An electron and a repulsive charge in a hard sphere with a field gradient

In atomic units and without spin, H = ½p² + 1/r + 10(2z² − x² − y²) in the continuum ball r < 1, with ψ = 0 at its wall. Enclose E, the lowest level with L_z = 0 and odd parity in z. Levels are counted within that sector.

Bounds are rounded outwards (lower ones and floors down, upper ones up). Gaps come from the printed numbers.

Split off U = 10(2z² − x² − y²), which is at least −10 in the ball. The rest separates, and local energies bound its first levels:
level | orbital | at least | with U = −10
1 | 2p | 11.92 | 1.92
2 | 4f | 25.92 | 15.92
3 | 3p | 32.17 | 22.17
4 | 6h | 45.15 | 35.15

Try f = r(1 − r)Y(1, 0), where Y(ℓ, m) are normalized spherical harmonics with Condon–Shortley signs.
  (2z² − x² − y²)Y(1, 0) = r²[(4/5)Y(1, 0) + (6√21/35)Y(3, 0)], and ⟨r²⟩ = 5/12.
With ⟨½p²⟩ = 21/2 and ⟨1/r⟩ = 7/4, E ≤ 10.5 + 1.75 + 10/3 ≤ 15.59, and the variance is 52.33. Temple's bound E ≥ ⟨H⟩ − variance/(ρ − ⟨H⟩) needs a floor ρ under level 2 but above ⟨H⟩, and 15.92 is one.

To raise it, replace U by sU − 10(1 − s), so that every level rises with s. A floor ρ for one level then stays valid at larger s. There, each negative root of (H − ρ)v = μ(H − ρ)²v in a basis gives a floor ρ + 1/μ for one of the levels below (Lehmann). With 56 polynomials, and each s chosen beforehand from their Ritz values:
s | floor used | new floors, from level 1 | seconds, given the matrices
0.95 | 35.15 for level 4 | 13.60, 27.17, 34.74 | 0.005
1 | 34.74 for level 3 | 14.17, 27.72 | 0.003
With ρ = 27.72 as the floor for level 2, the single function f gives about 15.583 − 52.33/12.14, so E ≥ 11.2. Four orthogonal functions, each normalized, do better:
function | row of H | row of H² | coefficient
r(1 − r)Y(1, 0) | 15.5833, 3.6793, 3.6181, 0 | 295.167, 314.099, 187.030, 68.531 | 30
r(1 − r)(r − 5/8)Y(1, 0) | 3.6793, 38.1136, 2.8026, 2.6926 | 314.099, 2037.469, 257.531, 386.074 | −5
r³(1 − r)Y(3, 0) | 3.6181, 2.8026, 31.9519, 12.1040 | 187.030, 257.531, 1457.734, 2263.932 | −4
r³(1 − r)(r − 3/4)Y(3, 0) | 0, 2.6926, 12.1040, 71.4583 | 68.531, 386.074, 2263.932, 9287.355 | 1
That mixture has ⟨H⟩ ≈ 13576.7107/942 ≈ 14.4126, ⟨H²⟩ ≈ 202522.128/942 ≈ 214.992 and variance 7.27, so 13.86 ≤ E ≤ 14.42.

Lehmann's lower bound is Temple's for the best mixture. Here it and Ritz's upper bound use polynomials in r, x, y and z that vanish at the wall, and Δ ≈ 13.6 is the distance to level 2.
degree | functions | Lehmann from 15.92 | Lehmann from 27.72 | Ritz | gap/Δ | seconds, given the matrices
2 | 1 | −140 | 11.2 | 15.6 | 0.32 | 0.004
3 | 2 | −2 | 13.8 | 15.0 | 0.088 | 0.004
4 | 4 | 8.5 | 14.01 | 14.35 | 0.025 | 0.004
5 | 6 | 13.72 | 14.172 | 14.201 | 0.0021 | 0.004
6 | 9 | 13.86 | 14.1732 | 14.1827 | 7.0e-4 | 0.003
8 | 16 | 14.1695 | 14.17611 | 14.17632 | 1.5e-5 | 0.004
10 | 25 | 14.176179 | 14.1762241 | 14.1762300 | 4.3e-7 | 0.006

The best function has ⟨2z² − x² − y²⟩ ≈ 0.148 (f has 0.333), and its largest weights are 0.9487 on Y(1, 0), 0.0505 on Y(3, 0), 7.0e-4 on Y(5, 0) and 4.1e-6 on Y(7, 0) (uncertified).

Scaling the applied field:
factor | steps in s | level 2's floor before | after | lower | upper
0.1 | 0 | 24.92 | 24.92 | 12.2256 | 12.2257
0.3 | 1 | 22.92 | 26.63 | 12.7717 | 12.7719
0.7 | 1 | 18.92 | 27.34 | 13.6664 | 13.6665
1 | 2 | 15.92 | 27.72 | 14.1762 | 14.1763
1.3 | 2 | 12.92 | 28.00 | 14.5581 | 14.5582